Delsarte–Yudin bounds for 57 axes on ℝP² with the Coulomb repulsion 1/r

N = 57 undirected axes in ℝ³ act as classical particles. Two at an angle θ have the distance r = sin θ. The energy E sums 1/r over all 1596 pairs, and E₀ is its minimum.

Bounds are rounded outwards (lower ones down, upper ones up). Gaps come from the printed bounds, and shares of the gap are rounded so that they add up.

With t = cos²θ, a pair has f(t) = 1/(1 − t)^(1/2). The zonal polynomials of ℝP² are P₁ = (3t − 1)/2, P₂ = (35t² − 30t + 3)/8, P₃ = (231t³ − 315t² + 105t − 5)/16, P₄ = (6435t⁴ − 12012t³ + 6930t² − 1260t + 35)/128, P₅ = (46189t⁵ − 109395t⁴ + 90090t³ − 30030t² + 3465t − 63)/256, P₆ = (676039t⁶ − 1939938t⁵ + 2078505t⁴ − 1021020t³ + 225225t² − 18018t + 231)/1024, … By the addition theorem, each structure factor S_k = 1 + (2/57) Σ_pairs P_k(t) is a sum of squares. For h = Σ c_k P_k,
E = 1624.5 c₀ − 28.5 h(1) + Σ_pairs (f − h) + 28.5 Σ_(k≥1) c_k S_k,
so E₀ ≥ 1624.5 c₀ − 28.5 h(1) if h ≤ f and c₁, c₂, … ≥ 0.

Where should h touch f? The uniform moments are ⟨t^j⟩ = 1/3, 1/5, 1/7, 1/9, 1/11, 1/13, 1/15, 1/17, 1/19, … If S₁ to S_m vanished, a particle's 56 partners would have Σ t^j = 57⟨t^j⟩ − 1 = 18, 52/5, 50/7, 16/3, 46/11, 44/13, 14/5, 40/17, 2, … up to j = m. Rule m, the Gauss or Radau quadrature for these sums, puts w partners at each root t of a polynomial. As f's derivatives are nonnegative, its Hermite interpolant there is an h ≤ f. Each has c_k ≥ 0, and proves E₀ ≥ 28.5 Σ w f. The last column is the rule's own 1 + Σ w P_(m+1)(t), which no real configuration can make negative. All entries are calculated from the unrounded t and w.
m | polynomial | t (w) | f(t) | lower bound | S_(m+1)
1 | 28t − 9 | 9/28 (56) | 1.214 | 1937 | −20
2 | t(45t − 26) | 0 (24.85), 0.578 (31.15) | 1.000, 1.539 | 2074 | −16
3 | 595t² − 490t + 47 | 0.111 (36.41), 0.713 (19.59) | 1.060, 1.866 | 2142.1 | −14
4 | t(987t² − 1050t + 215) | 0 (15.84), 0.277 (26.67), 0.787 (13.49) | 1.000, 1.176, 2.167 | 2178.4 | −12
5 | 1617t³ − 2100t² + 665t − 30 | 0.054 (25.96), 0.414 (20.07), 0.830 (9.97) | 1.028, 1.307, 2.428 | 2198.1 | −9.6
6 | t(2574t³ − 3927t² + 1680t − 175) | 0 (11.51), 0.154 (21.06), 0.516 (15.56), 0.856 (7.87) | 1.000, 1.087, 1.437, 2.634 | 2208.43 | −7.5
7 | 62205t⁴ − 108108t³ + 57750t² − 9660t + 245 | 0.031 (19.74), 0.252 (17.16), 0.585 (12.45), 0.870 (6.64) | 1.016, 1.157, 1.552, 2.774 | 2213.21 | −5.0
8 | t(85085t⁴ − 163020t³ + 102102t² − 23100t + 1365) | 0 (8.69), 0.090 (16.54), 0.326 (14.16), 0.623 (10.53), 0.876 (6.08) | 1.000, 1.048, 1.219, 1.629, 2.842 | 2214.85 | −1.1
9 | 92378t⁵ − 182325t⁴ + 120120t³ − 30030t² + 2310t − 21 | 0.010 (12.2), 0.115 (14.34), 0.342 (13.25), 0.629 (10.2), 0.877 (6.01) | 1.005, 1.063, 1.233, 1.641, 2.849 | 2214.991 | 8.2
At m = 10, the rule has a root outside (0, 1). Rule 9 has S₁₁ = 3.4, S₁₂ = −6.3, S₁₃ = 3.9, S₁₄ = −2.1, S₁₅ = 2.3.

For an explicit h of degree 5, round the nodes to 0.05, 0.05, 0.4, 0.4, 0.85, 0.85 (doubled where h is tangent). Calculated unrounded and shown to 4 decimals, f's divided differences are
order 0: 1.026, 1.026, 1.291, 1.291, 2.582, 2.582
order 1: 0.54, 0.7572, 1.0758, 2.8689, 8.6066
order 2: 0.6206, 0.9104, 3.9846, 12.7506
order 3: 0.8281, 3.8427, 19.48
order 4: 3.7683, 19.5467
order 5: 19.723
h = 1.026 + 0.54(t − 0.05) + 0.6206(t − 0.05)² + 0.8281(t − 0.05)²(t − 0.4) + 3.7683(t − 0.05)²(t − 0.4)² + 19.723(t − 0.05)²(t − 0.4)²(t − 0.85)
= 0.9945 + 0.7549t − 3.3001t² + 17.3076t³ − 30.747t⁴ + 19.723t⁵
= 1.4353 + 1.3324 P₁ + 0.9399 P₂ + 0.5985 P₃ + 0.3176 P₄ + 0.1093 P₅.
Here f − h = (t − 0.05)²(t − 0.4)²(t − 0.85)² f⁽⁶⁾(ξ)/720 ≥ 0, h(1) = 4.733 and E₀ ≥ 2196.

Rule 9 violates S₁₂ ≥ 0. Linear programs go further, with h ≤ f proved in interval arithmetic.
degree | k > 9 held at S_k ≈ 0 | nearest shells t (w) with w ≥ 0.01, uncertified | lower bound | next S_k ≤ −0.002 (k ≤ 28) | seconds
12 | 12 | 0.355 (11.85), 0.631 (10.04), 0.877 (6) | 2215.014 | S₁₃ = −4.3 | 0.1
13 | 11, 12, 13 | 0.418 (5.57), 0.636 (9.52), 0.877 (5.96) | 2215.081 | S₁₄ = −3.5 | 0.2
14 | 11, 12, 13, 14 | 0.508 (3.81), 0.647 (8.25), 0.878 (5.9) | 2215.160 | S₁₅ = −2.7 | 0.1
15 | 11, 12, 13, 14, 15 | 0.559 (4.92), 0.661 (6.36), 0.878 (5.86) | 2215.210 | S₁₆ = −1.2 | 0.1
28 | 11, 12, 13, 14, 15, 16, 19, 22, 23, 24, 25, 28 | 0.578 (5.68), 0.669 (5.25), 0.878 (5.85) | 2215.225 | – | 0.3

The best of 1000 numerical descents has, numerically, the point group Ci, 57 inequivalent sites and the Delaunay coordinations 5 (×7), 6 (×49), 7 (×1), with t from 0 to 0.903. Its verified energy gives 2215.225 ≤ E₀ ≤ 2215.962. Random positions average 2507.0, so the correlation energy (the amount that the upper bound saves) is 291.0. Relative to the correlation energy, the gap is 96% at degree 1, 49% at 2, 25% at 3, 13% at 4, 6.1% at 5, 2.6% at 6, 0.95% at 7, 0.38% at 8, 0.33% at 9, 0.33% at 12, 0.30% at 13, 0.28% at 14, 0.26% at 15 and 0.25% at 28.

Of the remaining gap of 0.737, Σ (f − h) supplies 49.0% (all shares are uncertified, and from unrounded values). Here the trial's pairs are assigned to the relaxed optimum's nearest shell in t, for the first 7 of 11:
r | partners, relaxed | partners, trial | share of gap
0.349 | 5.85 | 5.89 | 45.3%
0.576 | 5.25 | 5.19 | 3.5%
0.650 | 5.68 | 5.75 | 0.2%
0.774 | 0.93 | 2.53 | under 0.1%
0.809 | 9.07 | 6.63 | under 0.1%
0.868 | 4.59 | 5.12 | under 0.1%
0.931 | 3.35 | 4.63 | under 0.1%
The S_k supply 51.0%, with 16.5% from those that the next table leaves out. Forbidding P_k at degree 28 adds the last column to the relative gap. A 0 means zero within the solvers' tolerance.
k | c_k | relaxed S_k | trial S_k | share of gap | loss
1 | 1.44 | 0 | 0.00010 | 0.6% | 189%
2 | 1.08 | 0 | 4.3×10⁻⁵ | 0.2% | 82%
6 | 0.147 | 0 | 0.010 | 5.8% | 4.7%
7 | 0.0596 | 0 | 0.019 | 4.4% | 1.9%
8 | 0.0153 | 0 | 0.075 | 4.5% | 0.59%
9 | 0 | 0.67 | 1.7 | 0% | 0
10 | 0 | 7.8 | 5.6 | 0% | 0
11 | 0.00451 | 0 | 0.71 | 12.4% | 0.049%
12 | 0.00734 | 0 | 0.23 | 6.6% | 0.054%

No slack term can exceed the gap, so a ground state has every r ≥ 0.19 (by interval bounds on the last f − h; the trial's least is 0.311) and S₁ ≤ 0.737/(28.5c₁) ≤ 0.018.